Ground-state bootstrap of a soft mode with two components

On the whole of ℝ², with ħ = 1, H = ½(p_x² + p_y²) + V and
  V = −0.5(x² + y²) + 0.5(x² + y²)² + 3x²y² + 0.25(x² + y²)³ − 2(x³ − 3xy²).
Bound the ground energy E₀ on both sides.

Bounds, including derived ones, are rounded outwards (lower ones down, upper ones up). Widths, growth factors and percentages come from the printed numbers, and keep two significant digits.

Expanded, V = 0.25x⁶ + 0.75x⁴y² + 0.75x²y⁴ + 0.25y⁶ + 0.5x⁴ + 4x²y² + 0.5y⁴ − 2x³ + 6xy² − 0.5x² − 0.5y². The ground state is invariant under y → −y. The partial derivatives of V are
  V_x = 1.5x⁵ + 3x³y² + 1.5xy⁴ + 2x³ + 8xy² − 6x² + 6y² − x
  V_y = 1.5x⁴y + 3x²y³ + 1.5y⁵ + 8x²y + 2y³ + 12xy − y
Stationarity, ⟨[H, O]⟩ = 0, gives
  O = xp_x: ⟨p_x²⟩ = 1.5⟨x⁶⟩ + 3⟨x⁴y²⟩ + 1.5⟨x²y⁴⟩ + 2⟨x⁴⟩ + 8⟨x²y²⟩ − 6⟨x³⟩ + 6⟨xy²⟩ − ⟨x²⟩
  O = yp_y: ⟨p_y²⟩ = 1.5⟨x⁴y²⟩ + 3⟨x²y⁴⟩ + 1.5⟨y⁶⟩ + 8⟨x²y²⟩ + 2⟨y⁴⟩ + 12⟨xy²⟩ − ⟨y²⟩
  O = p_x: 1.5⟨x⁵⟩ + 3⟨x³y²⟩ + 1.5⟨xy⁴⟩ + 2⟨x³⟩ + 8⟨xy²⟩ − 6⟨x²⟩ + 6⟨y²⟩ − ⟨x⟩ = 0
So E₀ = ⟨ε⟩, with ε = x⁶ + 3x⁴y² + 3x²y⁴ + y⁶ + 1.5x⁴ + 12x²y² + 1.5y⁴ − 5x³ + 15xy² − x² − y².

Every state has ⟨O†O⟩ ≥ 0, and the ground state also has ⟨O†[H, O]⟩ ≥ 0, as O cannot lower its energy. For O = ∂_x + W, with a polynomial W, these are ⟨P⟩ ≥ 0 and ⟨N⟩ ≥ 0, where
  P = xV_x + W² − W_x, N = ½V_xx − 2WV_x + 0.5|∇W|², and likewise in the other variables.

From below:
  O = ∂_x − 0.19 + 0.91x − 0.81x² + 0.81y² + 0.47x³ + 0.64xy²: P₁ = 1.7209x⁶ + 3.6016x⁴y² + 1.9096x²y⁴ − 0.7614x⁵ − 0.2754x³y² + 1.0368xy⁴ + 3.5115x⁴ + 7.8526x²y² + 0.6561y⁴ − 7.6528x³ + 7.231xy² − 1.2741x² − 0.9478y² + 1.2742x − 0.8739
  O = ∂_y + 1.2y + 2.3xy + 0.51x²y + 0.34y³: P₂ = 1.7601x⁴y² + 3.3468x²y⁴ + 1.6156y⁶ + 2.346x³y² + 1.564xy⁴ + 14.514x²y² + 2.816y⁴ + 17.52xy² − 0.51x² − 0.58y² − 2.3x − 1.2
  ε − 0.5P₁ − 0.5P₂ = 0.13955x⁶ + 0.31915x⁴y² + 0.3718x²y⁴ + 0.1922y⁶ + 0.3807x⁵ − 1.0353x³y² − 1.3004xy⁴ − 0.25575x⁴ + 0.8167x²y² − 0.23605y⁴ − 1.1736x³ + 2.6245xy² − 0.10795x² − 0.2361y² + 0.5129x + 1.03695
This equals 0.26 + Σ vᵀGv, where the positive pivots of G's Gaussian elimination show that it is a sum of squares:
  v = (xy², x³, y², x², x, 1), G = [0.3236, −0.038925, −0.3122, −0.175, −0.043, 0.407; −0.038925, 0.13955, 0.02335, 0.19035, −0.31, −0.186; −0.3122, 0.02335, 0.40995, 0.18435, 0.10625, −0.46605; −0.175, 0.19035, 0.18435, 0.36425, −0.4008, −0.448; −0.043, −0.31, 0.10625, −0.4008, 0.78805, 0.25645; 0.407, −0.186, −0.46605, −0.448, 0.25645, 0.77695], pivots ≈ 0.32, 0.13, 0.11, 0.047, 0.0052, 0.026
  v = (y³, x²y, xy, y), G = [0.1922, 0.0241, −0.338, −0.323; 0.0241, 0.397, −0.366, −0.248; −0.338, −0.366, 1.03, 0.799; −0.323, −0.248, 0.799, 0.696], pivots ≈ 0.19, 0.39, 0.17, 0.022
Hence E₀ ≥ 0.26.

From above:
  O = ∂_x + 3.8x + 0.2y² − 0.1xy²: N₃ = 0.3x⁶y² + 0.6x⁴y⁴ + 0.3x²y⁶ − 0.6x⁵y² − 1.2x³y⁴ − 0.6xy⁶ − 11.4x⁶ − 22.4x⁴y² − 9.8x²y⁴ − 2x³y² − 2xy⁴ − 11.45x⁴ − 54.08x²y² − 1.645y⁴ + 45.6x³ − 45.28xy² + 10.6x² + 3.7y² − 6x + 6.72
  O = ∂_y + 3.9y − 0.2xy + 0.1x²y: N₄ = −0.3x⁶y² − 0.6x⁴y⁴ − 0.3x²y⁶ + 0.6x⁵y² + 1.2x³y⁴ + 0.6xy⁶ − 13.3x⁴y² − 23.8x²y⁴ − 11.7y⁶ + 0.8x³y² + 0.8xy⁴ + 0.755x⁴ − 52.88x²y² − 11.85y⁴ − 0.02x³ − 94.04xy² + 4.41x² + 10.82y² + 5.22x + 7.105
  −ε − 0.11N₃ − 0.11N₄ − 0.04V_x = 0.254x⁶ + 0.927x⁴y² + 0.696x²y⁴ + 0.287y⁶ − 0.06x⁵ + 0.012x³y² + 0.072xy⁴ − 0.32355x⁴ − 0.2344x²y² − 0.01555y⁴ − 0.0938x³ + 0.0052xy² − 0.4111x² − 0.8372y² + 0.1258x − 1.52075
This equals −2.23 + Σ vᵀGv:
  v = (xy², x³, y², x², x, 1), G = [0.536, 0.1935, 0.036, 0.02, −0.33, 0.02; 0.1935, 0.254, −0.014, −0.03, −0.34, −0.02; 0.036, −0.014, 0.56445, 0.4028, −0.0174, −0.5886; 0.02, −0.03, 0.4028, 0.35645, −0.0269, −0.46; −0.33, −0.34, −0.0174, −0.0269, 0.5089, 0.0629; 0.02, −0.02, −0.5886, −0.46, 0.0629, 0.70925], pivots ≈ 0.54, 0.18, 0.56, 0.067, 0.016, 0.032
  v = (y³, x²y, y), G = [0.287, 0.08, −0.29; 0.08, 0.54, −0.19; −0.29, −0.19, 0.34], pivots ≈ 0.29, 0.52, 0.024
Hence E₀ ≤ 2.23.

Give weight 1 to x and y and weight 3 to each momentum. Both conditions, for all O up to a total weight, and stationarity, for products of two such O, form a semidefinite program in the moments. Its least and greatest ⟨H⟩ bound E₀, and its duals are checked exactly. The width between the bounds is relative to the zero-point energy, E₀ − min V ≈ 3.74.

constraints | free moments | lower | upper | width | seconds
⟨V⟩ with position moments only | 15 | −2.6684 | none | — | 0.02
weight 3, without ⟨O†[H, O]⟩ ≥ 0 | 14 | 0.34 | none | — | 0.02
weight 3 (12 operators) | 19 | 0.34 | 1.97 | 0.44 | 0.05
weight 4 (21 operators) | 34 | 1.035 | 1.39 | 0.095 | 0.1
weight 5 (33 operators) | 52 | 1.0626 | 1.26 | 0.053 | 0.3
weight 6 (51 operators) | 70 | 1.069947 | 1.083 | 0.0035 | 1
weight 7 (75 operators) | 97 | 1.07000249 | 1.0700077 | 1.4×10⁻⁶ | 4
weight 8 (105 operators) | 130 | 1.07000317 | 1.07000320 | 8.0×10⁻⁹ | 13

Trial states give E₀ ≤ 1.31 (Hartree product) and E₀ ≤ 1.07000319 (44 oscillator states a variable). The bootstrap's upper bound passes the first at weight 5.

With constraints left out at weight 6, each bound's distance from the opposite end of the best interval, [1.07000317, 1.07000319], grows by the factor in brackets:

restriction | lower | upper
momenta appear in no product | 1.032 (×680) | 1.75 (×52)
no product of two momenta | 1.06977 (×4.2) | 1.143 (×5.6)
no O above weight 3 mixes variables | 1.053 (×300) | 1.62 (×42)
⟨O†[H, O]⟩ ≥ 0 only to weight 5, stationarity kept | 1.069913 (×1.6) | 1.089 (×1.5)
no O of weight 6 acts on x | 1.0653 (×84) | 1.19 (×9.2)

The same constraints bound other means. The further columns are uncertified.

mean of | certified at weight 6 | a loose optimum at weight 3, without ⟨O†[H, O]⟩ ≥ 0 | Hartree product state
x | [0.144, 0.157] | 0.13 | −0.067
x² | [0.3993, 0.4086] | 0.67 | 0.25
y² | [0.2803, 0.2849] | 0.59 | 0.27
x²y² | [0.0788, 0.0800] | 0.15 | 0.067
x⁴ | [0.448, 0.465] | 0.95 | 0.17
p_x² | [0.924, 0.943] | 1.02 | 1.09

The covariance of x² and y² is in [−0.0377, −0.0319], so they are anticorrelated. The variance of y is at least 0.28, so the dipole sum rule makes its polarizability at least 4 × 0.28² ≥ 0.313. A Gaussian with variances 0.24 and 0.24 gives E₀ ≤ 1.371, above the best upper bound by 8.0% of the zero-point energy.